Onsager's bound for W⁴⁰⁺

In atomic units and in the continuum, 34 electrons around a fixed charge 74 have H = Σ (pᵢ²/2 − 74/rᵢ) + Σ 1/rᵢⱼ, with 561 pairs. Bound the lowest energy E.

Final and intermediate bounds are rounded outwards (lower ones down, upper ones up), with their coefficients rounded in the safe direction. Gaps and percentages come from the printed numbers.

1. Bare shells. The repulsion is positive and can be dropped. The levels −2738/n², with 2n² places each, fill as 2, 8, 18, 6, so E ≥ −2738·(2 + 8/4 + 18/9 + 6/16) = −69819/4 ≥ −17455.

2. Screened shells. Let v = δ/(e^(δr) − 1). Lowering the centrifugal 1/r² to v² + δv makes −74v solvable (Eckart), with levels −(74/n − nδ/2)²/2 for all ℓ < n. Once n²δ ≥ 148 a level counts as 0, which is higher. Their filled sum is at least
S = −(74 − δ/2)² − 4(37 − δ)² − 9(74/3 − 3δ/2)² = −16428 + 1036δ − 49δ²/2, if δ ≥ 37/4, which unbinds n = 4 and leaves 6 of the 34 at zero energy.
A cloud with potential Q(1/r − v) turns p²/2 − 74/r into Q/74 of the screened operator plus 1 − Q/74 of the bare one, and each is filled separately.

3. One kernel for everything. The kernel w = 1/r − v has a positive Fourier transform (Mathieu's inequality), and w(0) = δ/2. So the w-energy of 34 unit charges and a central −Q, self-energies included, isn't negative: Σ 1/rᵢⱼ ≥ QΣ w(rᵢ) − (34 + Q²)δ/4. Here and below, the rows show the best Q from a scan of integers, and a few others.
Q = 17: E ≥ (17/74)S − (57/74)·17455 − (34/4 + 289/4)δ ≥ −17220 + 157.2δ − 5.629δ², at least −16123 for δ = 14.
Q = 22: E ≥ (11/37)S − (26/37)·17455 − (34/4 + 484/4)δ ≥ −17150 + 178.5δ − 7.284δ², at least −16057 for δ = 12.
Q = 34: E ≥ (17/37)S − (20/37)·17455 − (34/4 + 1156/4)δ ≥ −16984 + 178.5δ − 11.26δ², at least −16298 for δ = 9.3.

4. Onsager's inequality. The kernel (1 − e^(−μr))/r < 1/r is positive definite, and completing its square about a potential u(r)/r with u(0) = 0 gives Σ 1/rᵢⱼ ≥ Σ u(rᵢ)/rᵢ − ½∫(u′² + u″²/μ²)dr − 17μ. For u = Q(1 − rv) the integral term is Q²(δ + δ³/(5μ²))(15 − π²)/36, and (15 − π²)/36 < 1/7. The best μ/δ is near (2Q²/595)^(1/3).
Q = 17, μ = 0.99δ: E ≥ (17/74)S − (57/74)·17455 − (289/7 + 289/(35·0.99²) + 34·0.99/2)δ ≥ −17220 + 171.4δ − 5.629δ², at least −15916 for δ = 15.
Q = 25, μ = 1.3δ: E ≥ (25/74)S − (49/74)·17455 − (625/7 + 625/(35·1.3²) + 34·1.3/2)δ ≥ −17109 + 228.0δ − 8.278δ², at least −15540 for δ = 14.
Q = 34, μ = 1.6δ: E ≥ (17/37)S − (20/37)·17455 − (1156/7 + 1156/(35·1.6²) + 34·1.6/2)δ ≥ −16984 + 270.7δ − 11.26δ², at least −15358 for δ = 12.
Q = 38, μ = 1.7δ: E ≥ (19/37)S − (18/37)·17455 − (1444/7 + 1444/(35·1.7²) + 34·1.7/2)δ ≥ −16928 + 282.5δ − 12.59δ², at least −15344 for δ = 11.

5. A trial state. For this bound, take the filling 1s² 2p⁶ 2s² 3d¹⁰ 3s² 3p⁶ 4f⁶, which needn't be the atom's own. Average over determinants and drop exchange. By Newton's theorem each pair repels by at most ⟨1/r⟩ of its later member, so each subshell sees a point charge Z* and can be hydrogenic. Within a nodeless one there is a further factor 1 − C(4n, 2n)/16ⁿ, at most 5/8 for 1s, 0.73 for 2p, 0.78 for 3d and 0.81 for 4f. Some combination of hydrogenic 2p and 3p is orthogonal to the 2p already chosen, and serves as 3p with energy at most −Z*²/18; likewise for 2s and 3s.
1s²: Z* = 74 − 5/16 = 73.6875, energy −2·73.6875²/2 ≤ −5429
2p⁶: Z* = 74 − 2 − 2.5·0.73 = 70.175, energy −6·70.175²/8 ≤ −3693
2s²: Z* = 74 − 8 − 0.5 = 65.5, energy −2·65.5²/8 ≤ −1072
3d¹⁰: Z* = 74 − 10 − 4.5·0.78 = 60.49, energy −10·60.49²/18 ≤ −2032
3s²: Z* = 74 − 20 − 0.5 = 53.5, energy −2·53.5²/18 ≤ −318
3p⁶: Z* = 74 − 22 − 2.5 = 49.5, energy −6·49.5²/18 ≤ −816
4f⁶: Z* = 74 − 28 − 2.5·0.81 = 43.975, energy −6·43.975²/32 ≤ −362
The sum gives E ≤ −13722.

Result: −15344 ≤ E ≤ −13722. Relative to the trial state's total binding, 13722, the gaps are 27.2% (no repulsion), 17.0% (Onsager, one kernel) and 11.8% (Onsager). Screening with Q = 38 closes 56.5% of the first gap.

Uncertified slack: at Q = 38 and δ = 11 the true one-particle levels are 1s² −2536.8, 2s² −506.3, 2p⁶ −501.3, 3s² −161.9, 3p⁶ −157.7, 3d¹⁰ −149.0, 4s² −68.8, 4p⁴ −66.3. They sum to about −12257, against (19/37)S − (18/37)·17455 ≈ −12598, so step 2 loses 341. A numerical mean field with exchange gives −14285, which is 563 below the trial bound. That leaves 718 of the gap 1622 to Onsager's step and that estimate's own error.

Second case. Onsager's bound for Fl⁸⁰⁺. 34 electrons around a fixed charge 114 have H = Σ (pᵢ²/2 − 114/rᵢ) + Σ 1/rᵢⱼ, with 561 pairs.

1. Bare shells. The levels −6498/n², with 2n² places each, fill as 2, 8, 18, 6, so E ≥ −6498·(2 + 8/4 + 18/9 + 6/16) = −165699/4 ≥ −41430.

2. Screened shells. Their filled sum is at least
S = −(114 − δ/2)² − 4(57 − δ)² − 9(38 − 3δ/2)² = −38988 + 1596δ − 49δ²/2, if δ ≥ 57/4, which unbinds n = 4 and leaves 6 of the 34 at zero energy.

3. One kernel for everything.
Q = 17: E ≥ (17/114)S − (97/114)·41430 − (34/4 + 289/4)δ ≥ −41070 + 157.2δ − 3.654δ², at least −39390 for δ = 22.
Q = 22: E ≥ (11/57)S − (46/57)·41430 − (34/4 + 484/4)δ ≥ −40960 + 178.5δ − 4.729δ², at least −39280 for δ = 19.
Q = 34: E ≥ (17/57)S − (40/57)·41430 − (34/4 + 1156/4)δ ≥ −40710 + 178.5δ − 7.308δ², at least −39680 for δ = 15.

4. Onsager's inequality. The kernel (1 − e^(−μr))/r < 1/r is positive definite, and completing its square about a potential u(r)/r with u(0) = 0 gives Σ 1/rᵢⱼ ≥ Σ u(rᵢ)/rᵢ − ½∫(u′² + u″²/μ²)dr − 17μ. The best μ/δ is near (2Q²/595)^(1/3).
Q = 17, μ = 0.99δ: E ≥ (17/114)S − (97/114)·41430 − (289/7 + 289/(35·0.99²) + 34·0.99/2)δ ≥ −41070 + 171.4δ − 3.654δ², at least −39070 for δ = 23.
Q = 25, μ = 1.3δ: E ≥ (25/114)S − (89/114)·41430 − (625/7 + 625/(35·1.3²) + 34·1.3/2)δ ≥ −40900 + 228.0δ − 5.373δ², at least −38490 for δ = 21.
Q = 34, μ = 1.6δ: E ≥ (17/57)S − (40/57)·41430 − (1156/7 + 1156/(35·1.6²) + 34·1.6/2)δ ≥ −40710 + 270.7δ − 7.308δ², at least −38210 for δ = 19.
Q = 38, μ = 1.7δ: E ≥ (1/3)S − (2/3)·41430 − (1444/7 + 1444/(35·1.7²) + 34·1.7/2)δ ≥ −40620 + 282.5δ − 8.167δ², at least −38180 for δ = 17.

5. A trial state.
1s²: Z* = 114 − 5/16 = 113.6875, energy −2·113.6875²/2 ≤ −12924
2p⁶: Z* = 114 − 2 − 2.5·0.73 = 110.175, energy −6·110.175²/8 ≤ −9103
2s²: Z* = 114 − 8 − 0.5 = 105.5, energy −2·105.5²/8 ≤ −2782
3d¹⁰: Z* = 114 − 10 − 4.5·0.78 = 100.49, energy −10·100.49²/18 ≤ −5610
3s²: Z* = 114 − 20 − 0.5 = 93.5, energy −2·93.5²/18 ≤ −971
3p⁶: Z* = 114 − 22 − 2.5 = 89.5, energy −6·89.5²/18 ≤ −2670
4f⁶: Z* = 114 − 28 − 2.5·0.81 = 83.975, energy −6·83.975²/32 ≤ −1322
The sum is −35382, and rounding up, E ≤ −35380.

Result: −38180 ≤ E ≤ −35380. Relative to the trial state's total binding, 35380, the gaps are 17.1% (no repulsion), 11.0% (Onsager, one kernel) and 7.9% (Onsager). Screening with Q = 38 closes 53.7% of the first gap.

Uncertified slack: at Q = 38 and δ = 17 the true one-particle levels are 1s² −6187, 2s² −1349, 2p⁶ −1341, 3s² −501, 3p⁶ −494, 3d¹⁰ −481, 4s² −244, 4p⁴ −240. They sum to about −33342, against (1/3)S − (2/3)·41430 ≈ −33932, so step 2 loses 590. A numerical mean field with exchange gives −36379, which is 999 below the trial bound. That leaves 1211 of the gap 2800 to Onsager's step and that estimate's own error.